Building Bazley's bound for ¹A₁, ³B₂ and ¹B₂ in He₃⁴⁺ (isosceles triangle with apex angle 120°, R = 0.8 bohr)

Two electrons move in the continuum around fixed nuclei: He(1) and He(3) are each a distance R from He(2), at an angle of 120°, where R = 0.8. In atomic units Ĥ = h₁ + h₂ + 1/r₁₂, with h = −∇²/2 − 2/r_He(1) − 2/r_He(2) − 2/r_He(3). Energies omit the nuclear repulsion, 2·4/0.8 + 4/1.3856 ≈ 12.887. The point group is C2v, with He(1) at (0, 0.69, −0.13), He(2) at (0, 0, 0.27) and He(3) at (0, −0.69, −0.13). In each of the sectors ¹A₁ (totally symmetric), ³B₂ (transforming like y) and ¹B₂, the levels are E₀ ≤ E₁ ≤ …, with each multiplet counted once. Which configurations carry the lower bound on E₀?

Bounds are rounded outwards (lower ones down, upper ones up). Gaps and percentages come from the printed numbers.

The states of h below −0.84 are counted by the eigenvalues above 1 of its Birman–Schwinger kernel. Expanding that in 1950 Sturmians, with a bound on the rest, shows that eigenvalue number 31 is at most 0.968, so there are only 30: 13×a₁ + 7×b₂ + 7×b₁ + 3×a₂. Gaussian orbitals |i⟩ approximate those, and 6×a₁ + 3×b₂ + a₂ + 3×b₁ more, marked °, allow for correlation. Bounds on their residuals prove h ≥ Σ eᵢ|i⟩⟨i| − 0.84(1 − P), where P projects on all 43. These are the main ones used below, with their radius about the centre of charge, their mean inverse distance from each kind of centre (which shows where they sit) and their e:

orbital | √⟨r²⟩ | ⟨1/r_He(1)⟩ | ⟨1/r_He(2)⟩ | e
1a₁ | 0.693 | 1.44 | 2.15 | −7.114
1b₂ | 0.980 | 1.63 | 1.17 | −4.972
2a₁ | 1.12 | 1.06 | 1.40 | −3.728
3a₁ | 1.6 | 0.77 | 0.97 | −2.808
4a₁ | 1.7 | 0.85 | 0.71 | −2.333
2b₂ | 1.9 | 0.69 | 0.68 | −2.079
3b₂ | 2.3 | 0.63 | 0.57 | −1.988
7a₁ | 3.2 | 0.42 | 0.50 | −1.445
7b₂ | 4.2 | 0.35 | 0.33 | −1.105
13a₁ | 5.4 | 0.26 | 0.30 | −0.879
14a₁° | 2.7 | 1.01 | 0.69 | −0.661
9b₂° | 2.1 | 1.28 | 1.02 | −0.266
18a₁° | 2.4 | 0.89 | 1.37 | −0.027

Without repulsion a configuration has its bare energy, the sum of its e. A state with an electron outside P is only known to lie above −7.114 − 0.84 = −7.954, a ceiling on every bound from these orbitals. Bazley's projection restores part of the repulsion: by Cauchy–Schwarz, 1/r₁₂ is at least the operator that is (Q r₁₂ Q)⁻¹ on a set Q of configurations and 0 elsewhere, so that replacement lowers every level. A bound is set either by an eigenvalue of the matrix inside Q or by something left outside. Q starts from the lowest configuration. Each later step adds the lowest one outside if that holds the bound down, and otherwise the one that gains most at that step. The first few give a certificate: with their bare energies D on a diagonal and a rounded matrix M ≥ Q r₁₂ Q, completing squares in D + M⁻¹ − x leaves as many negative ones as there are eigenvalues below x. That is done with the exact M⁻¹ and shown rounded, without terms under 0.0005, and rounding M and x can leave it a little below the table's row for the same configurations. The conclusions use each table's last row, and not these short certificates.

¹A₁ has 19·20/2 (a₁⊗a₁) + 10·11/2 (b₂⊗b₂) + 10·11/2 (b₁⊗b₁) + 4·5/2 (a₂⊗a₂) = 310 configurations. From above, 256 correlated Gaussians give −12.8396, which leaves 1.3884 to recover from bare (1a₁)².

added to Q | its bare energy | bound set by | E₀ ≥ | recovered
(1a₁)² | −7.114 − 7.114 = −14.228 | Q's matrix | −13.101 | 81.2%
1a₁ 3a₁ | −7.114 − 2.808 = −9.922 | Q's matrix | −13.066 | 83.7%
(1b₂)² | −4.972 − 4.972 = −9.944 | Q's matrix | −13.040 | 85.6%
1a₁ 18a₁° | −7.114 − 0.027 = −7.141 | Q's matrix | −13.029 | 86.4%
1a₁ 7a₁ | −7.114 − 1.445 = −8.559 | Q's matrix | −13.018 | 87.2%
1a₁ 13a₁ | −7.114 − 0.879 = −7.993 | Q's matrix | −13.007 | 87.9%
(2a₁)² | −3.728 − 3.728 = −7.456 | Q's matrix | −12.998 | 88.6%
all 310 |  | Q's matrix | −12.909 | 95.0%

For the first three, with x = −13.042:

rows of M | rows of M⁻¹, to four decimals | diagonal of D + M⁻¹ − x
0.888  −0.225  0.196 | 1.2004  0.1488  −0.1659 | 0.0144
−0.225  1.593  −0.199 | 0.1488  0.6590  0.0822 | 3.7790
0.196  −0.199  1.240 | −0.1659  0.0822  0.8459 | 3.9439

The quadratic form is about 3.944(v₃ − 0.042v₁ + 0.021v₂)² + 3.777(v₂ + 0.040v₁)² + 0.0013v₁². Outside Q nothing is below 1a₁ 2a₁ at −10.842, so E₀ ≥ −13.042, against the table's −13.040.

³B₂ has 19·10 (a₁⊗b₂) + 10·4 (b₁⊗a₂) = 230 configurations. From above, 256 correlated Gaussians give −11.2205, which leaves 0.8655 to recover from bare 1a₁ 1b₂.

added to Q | its bare energy | bound set by | E₀ ≥ | recovered
1a₁ 1b₂ | −7.114 − 4.972 = −12.086 | Q's matrix | −11.318 | 88.7%
1b₂ 3a₁ | −4.972 − 2.808 = −7.780 | Q's matrix | −11.297 | 91.2%
1a₁ 3b₂ | −7.114 − 1.988 = −9.102 | Q's matrix | −11.291 | 91.9%
1a₁ 9b₂° | −7.114 − 0.266 = −7.380 | Q's matrix | −11.285 | 92.5%
1b₂ 2a₁ | −4.972 − 3.728 = −8.700 | Q's matrix | −11.280 | 93.1%
1a₁ 7b₂ | −7.114 − 1.105 = −8.219 | Q's matrix | −11.275 | 93.7%
1b₂ 7a₁ | −4.972 − 1.445 = −6.417 | Q's matrix | −11.272 | 94.0%
all 230 |  | Q's matrix | −11.237 | 98.1%

For the first three, with x = −11.292:

rows of M | rows of M⁻¹, to four decimals | diagonal of D + M⁻¹ − x
1.302  −0.272  −0.182 | 0.7992  0.1106  0.0572 | 0.0052
−0.272  1.885  0.154 | 0.1106  0.5488  −0.0287 | 4.0608
−0.182  0.154  2.243 | 0.0572  −0.0287  0.4524 | 2.6424

The quadratic form is about 4.061(v₂ + 0.027v₁ − 0.007v₃)² + 2.642(v₃ + 0.022v₁)² + 0.0009v₁². Outside Q nothing is below 1a₁ 2b₂ at −9.193, so E₀ ≥ −11.292, against the table's −11.291.

¹B₂ has 19·10 (a₁⊗b₂) + 10·4 (b₁⊗a₂) = 230 configurations. From above, 256 correlated Gaussians give −10.7335, which leaves 1.3525 to recover from bare 1a₁ 1b₂.

added to Q | its bare energy | bound set by | E₀ ≥ | recovered
1a₁ 1b₂ | −7.114 − 4.972 = −12.086 | Q's matrix | −10.986 | 81.3%
1a₁ 3b₂ | −7.114 − 1.988 = −9.102 | Q's matrix | −10.961 | 83.2%
1a₁ 9b₂° | −7.114 − 0.266 = −7.380 | Q's matrix | −10.936 | 85.0%
1a₁ 7b₂ | −7.114 − 1.105 = −8.219 | Q's matrix | −10.917 | 86.4%
1b₂ 4a₁ | −4.972 − 2.333 = −7.305 | Q's matrix | −10.901 | 87.6%
1b₂ 2a₁ | −4.972 − 3.728 = −8.700 | Q's matrix | −10.895 | 88.1%
1b₂ 14a₁° | −4.972 − 0.661 = −5.633 | Q's matrix | −10.889 | 88.5%
all 230 |  | Q's matrix | −10.810 | 94.3%

For the first three, with x = −10.937:

rows of M | rows of M⁻¹, to four decimals | diagonal of D + M⁻¹ − x
0.909  −0.237  −0.167 | 1.1626  0.1439  0.1361 | 0.0136
−0.237  2.229  −0.332 | 0.1439  0.4793  0.1031 | 2.3143
−0.167  −0.332  1.777 | 0.1361  0.1031  0.5948 | 4.1518

The quadratic form is about 4.152(v₃ + 0.033v₁ + 0.025v₂)² + 2.312(v₂ + 0.061v₁)² + 0.0006v₁². Outside Q nothing is below 1a₁ 2b₂ at −9.193, so E₀ ≥ −10.937, against the table's −10.936.

Taking out of the full Q every configuration with an orbital of one symmetry lowers the bounds by:

orbitals | ¹A₁ | ³B₂ | ¹B₂
a₁ | 1.319 (to bare (1a₁)²) | 0.849 (to bare 1a₁ 1b₂) | 1.276 (to bare 1a₁ 1b₂)
b₂ | 0.051 | 0.849 (to bare 1a₁ 1b₂) | 1.276 (to bare 1a₁ 1b₂)
b₁ | 0.019 | 0.004 | 0.016
a₂ | 0.002 | 0.004 | 0.016

The full bounds took 37 s. In the vector that attains each (uncertified), the slack comes from the projected repulsion and from replacing h by e. Those two parts reach from the unrounded bound up to that vector's own true energy, and so need not add up to the gap to the Gaussians' upper bound. That gap is also given relative to the ionization energy (the ion's ground energy, from a separate trial function, less this level's upper bound: −7.109 + 12.839 = 5.730 for ¹A₁, −7.109 + 11.220 = 4.111 for ³B₂, −7.109 + 10.733 = 3.624 for ¹B₂).

sector | leading weights | true − projected repulsion | ⟨h₁ + h₂⟩ − bare | gap
¹A₁ | (1a₁)² 0.987, 1a₁ 3a₁ 0.0042, (1b₂)² 0.0035 | 1.3237 − 1.2570 = 0.0667 | 0.0105 | 0.0694 (1.2%)
³B₂ | 1a₁ 1b₂ 0.995, 1b₂ 3a₁ 0.0013, 1a₁ 3b₂ 0.0011 | 0.8387 − 0.8304 = 0.0083 | 0.0082 | 0.0165 (0.40%)
¹B₂ | 1a₁ 1b₂ 0.983, 1a₁ 3b₂ 0.0077, 1a₁ 9b₂° 0.0024 | 1.2809 − 1.2095 = 0.0714 | 0.0138 | 0.0765 (2.1%)